He⁺ in a hard sphere with an axial octupole

In atomic units and without spin, H = ½p² − 2/r + 0.03(2z³ − 3x²z − 3y²z) in the continuum ball r < 3, with ψ = 0 at its wall. Enclose E, the lowest level with L_z = 0. Levels are counted within that sector.

Bounds are rounded outwards (lower ones and floors down, upper ones up). Gaps come from the printed numbers.

Split off U = 0.03(2z³ − 3x²z − 3y²z), which is at least −1.62 in the ball. The rest separates, and local energies bound its first levels:
level | orbital | at least | with U = −1.62
1 | 1s | −1.998 | −3.618
2 | 2p | −0.223 | −1.843
3 | 2s | 0.050 | −1.570
4 | 3d | 0.721 | −0.899
5 | 4f | 1.686 | 0.066

Try f = (3 − r)Y(0, 0), where Y(ℓ, m) are normalized spherical harmonics with Condon–Shortley signs.
  (2z³ − 3x²z − 3y²z)Y(0, 0) = r³[(2√7/7)Y(3, 0)], and ⟨r³⟩ = 135/28.
With ⟨½p²⟩ = 5/9 and ⟨1/r⟩ = 5/6, E ≤ 5/9 − 5/3 ≤ −1.111, and the variance is 1.381. Temple's bound E ≥ ⟨H⟩ − variance/(ρ − ⟨H⟩) needs a floor ρ under level 2 but above ⟨H⟩, and −1.843 is too low.

To raise it, replace U by sU − 1.62(1 − s), so that every level rises with s. A floor ρ for one level then stays valid at larger s. There, each negative root of (H − ρ)v = μ(H − ρ)²v in a basis gives a floor ρ + 1/μ for one of the levels below (Lehmann). With 105 polynomials, and each s chosen beforehand from their Ritz values:
s | floor used | new floors, from level 1 | seconds, given the matrices
0.55 | 0.066 for level 5 | −2.727, −0.958, −0.684, −0.015 | 0.005
0.95 | −0.015 for level 4 | −2.079, −0.323, −0.048 | 0.004
1 | −0.048 for level 3 | −1.998, −0.244 | 0.004
With ρ = −0.244 as the floor for level 2, the single function f gives E ≥ −1.1111 − 1.381/0.8671 ≥ −2.8.

Lehmann's lower bound is Temple's for the best mixture. Here it and Ritz's upper bound use polynomials in r, x, y and z that vanish at the wall, and Δ ≈ 1.75 is the distance to level 2.
degree | functions | Lehmann from −1.843 | Lehmann from −0.244 | Ritz | gap/Δ | seconds, given the matrices
1 | 1 | no bound | −2.8 | −1.1 | 0.97 | 0.003
2 | 3 | no bound | −2.7 | −1.5 | 0.69 | 0.003
3 | 6 | −39 | −2.61 | −1.88 | 0.42 | 0.003
4 | 10 | −5.9 | −2.27 | −1.97 | 0.17 | 0.003
5 | 15 | −2.44 | −2.032 | −1.995 | 0.021 | 0.003
7 | 28 | −1.9996 | −1.99773 | −1.99755 | 1.0e-4 | 0.004
9 | 45 | −1.9975669 | −1.99756403 | −1.99756375 | 1.6e-7 | 0.005

The best function has ⟨2z³ − 3x²z − 3y²z⟩ ≈ −0.0306 (f has 0), and its largest weights are 0.99987 on Y(0, 0), 1.2e-4 on Y(3, 0) and 2.1e-7 on Y(2, 0) (uncertified).

Scaling the applied field:
factor | steps in s | level 2's floor before | after | lower | upper
0.1 | 0 | −0.385 | −0.385 | −1.99712 | −1.99711
0.3 | 1 | −0.709 | −0.225 | −1.99716 | −1.99714
0.7 | 2 | −1.357 | −0.233 | −1.99734 | −1.99733
1 | 3 | −1.843 | −0.244 | −1.99757 | −1.99756
1.3 | 3 | −2.329 | −0.259 | −1.99789 | −1.99788